Bounds along a uniform stretch of BHe₂⁷⁺ (line)

Two electrons move in the continuum around fixed nuclei: B, He(1) and He(2) lie on a line in that order, with spacing R. In atomic units Ĥ = h₁ + h₂ + 1/r₁₂ + 19/R, with h = −∇²/2 − 5/r_B − 2/r_He(1) − 2/r_He(2), and the last term of Ĥ is the Coulomb energy among the centres. A third electron is also added, with its own h and repulsions. The point group is C∞v, of whose rotations about the z axis only multiples of 45° are used to sort the states. Enclose the lowest singlet, triplet, doublet and quartet at R = 0.5, 0.8 and 1.5, and the two-electron levels between those sizes.

Bounds are rounded outwards (lower ones down, upper ones up), with a²L rounded down and the tangents' coefficients up. Gaps come from the printed numbers.

Certified lower bounds on the lowest few levels of h are:

R | 1σ | 2σ | 3σ | 1π
0.5 | −18.783 | −11.190 | −6.537 | −7.522
0.8 | −16.328 | −9.440 | −6.287 | −6.414
1.5 | −14.541 | −6.755 | −5.187 | −5.072

The electrons' repulsion is positive, so filling those levels gives a lower bound, called bare. Bazley's bound restores part of the repulsion, by the Cauchy–Schwarz inequality 1/r₁₂ ≥ (Q r₁₂ Q)⁻¹ on a set Q of orbital pairs. Correlated Gaussians give the upper bound. If that lies below Bazley's bound ρ on the next level of the same symmetry (or a later one, if several are treated together), their residual, weighted by the inverse kinetic energy, gives a third lower bound (Temple and Lehmann). The lowest singlet has no node and so is totally symmetric, while for other spins the lower bounds are taken over every symmetry and Gaussians are tried in the likeliest. The leading configurations' weights are uncertified. These first tables omit the Coulomb energy among the centres, and give in brackets the gap to the upper bound as a share of the trial function's mean electron repulsion W.

R | lowest singlet found | W | bare | Bazley | ρ | best enclosure
0.5 | ¹Σ⁺ (1σ)² 98% | 2.754 | −37.566 | −34.913 (9.3%) | −28.282 | [−34.6566215, −34.6565881] (0.0012%)
0.8 | ¹Σ⁺ (1σ)² 98% | 2.748 | −32.656 | −30.023 (11%) | −24.551 | [−29.7300544, −29.7300350] (0.00071%)
1.5 | ¹Σ⁺ (1σ)² 98% | 2.809 | −29.082 | −26.400 (13%) | −20.518 | [−26.0449921, −26.0449766] (0.00055%)

R | lowest triplet found | W | bare | Bazley | ρ | best enclosure
0.5 | ³Σ⁺ 1σ 2σ over 99% | 1.315 | −29.973 | −28.654 (2.5%) | −24.213 | [−28.620950, −28.620764] (0.014%)
0.8 | ³Σ⁺ 1σ 2σ 99% | 1.041 | −25.768 | −24.712 (3.1%) | −21.769 | [−24.679539, −24.679362] (0.017%)
1.5 | ³Σ⁺ 1σ 2σ 98% | 0.714 | −21.296 | −20.550 (6.2%) | −19.215 | [−20.505725, −20.505387] (0.047%)

R | lowest doublet found | W | bare | Bazley | ρ | best enclosure
0.5 | ²Σ⁺ | 5.482 | −48.756 | −43.329 (6.6%) | −39.26 | [−42.9820, −42.9647] (0.32%)
0.8 | ²Σ⁺ | 4.778 | −42.096 | −37.334 (7.5%) | −34.59 | [−36.9908, −36.9752] (0.33%)
1.5 | ²Σ⁺ | 4.118 | −35.837 | −31.717 (9.0%) | −30.62 | [−31.3677, −31.3481] (0.48%)

R | lowest quartet found | W | bare | Bazley | ρ | best enclosure
0.5 | ⁴Π | 3.548 | −37.495 | −33.848 (2.4%) | −31.57 | [−33.848, −33.764] (2.4%)
0.8 | ⁴Σ⁺ | 2.791 | −32.182 | −29.255 (3.3%) | −27.553 (above two levels) | [−29.255, −29.164] (3.3%)
1.5 | ⁴Σ⁺ | 1.781 | −26.483 | −24.623 (5.5%) | −23.755 | [−24.6009, −24.5250] (4.3%)

The other symmetries are above −33.223 at R = 0.5 and above −29.132 at 0.8, so ⁴Π and ⁴Σ⁺ cross between those sizes.

R | triplet − singlet with Bazley's bounds | with the best
0.5 | [6.0025881, 6.292236] | [6.0356381, 6.0358575]
0.8 | [5.0180350, 5.343638] | [5.0504960, 5.0506924]
1.5 | [5.4949766, 5.894613] | [5.5392516, 5.5396051]

Scaling lengths by R turns R²Ĥ into a kinetic energy plus R times a fixed potential, so for the total energy R²E is concave. At each size a, adding the centres' unrounded energy gives totals L ≤ E ≤ U. Chords of a²L bound R²E from below, and the trial function, of kinetic energy T, gives the tangent a²T + a(U − T)R from above. U is raised by 0.0001, which covers the rounding of T for R ≥ a/2.

a | singlet [L, U] | T | a²L | tangent | halfway to the next size
0.5 | [3.3433, 3.3436] | 21.8573 | 0.8358 | 5.4644 − 9.2568R | E(0.65) ∈ [−3.6, −1.3]
0.8 | [−5.9801, −5.9799] | 21.5368 | −3.8273 | 13.7836 − 22.0133R | E(1.15) ∈ [−12.9, −8.7]
1.5 | [−13.3784, −13.3782] | 21.9833 | −30.1014 | 49.4625 − 53.0422R | —

a | triplet [L, U] | T | a²L | tangent | halfway to the next size
0.5 | [9.3790, 9.3794] | 19.7687 | 2.3447 | 4.9422 − 5.1946R | E(0.65) ∈ [2.0, 3.7]
0.8 | [−0.9296, −0.9292] | 16.9458 | −0.5950 | 10.8454 − 14.3000R | E(1.15) ∈ [−6.9, −4.2]
1.5 | [−7.8391, −7.8386] | 14.9757 | −17.6380 | 33.6954 − 34.2214R | —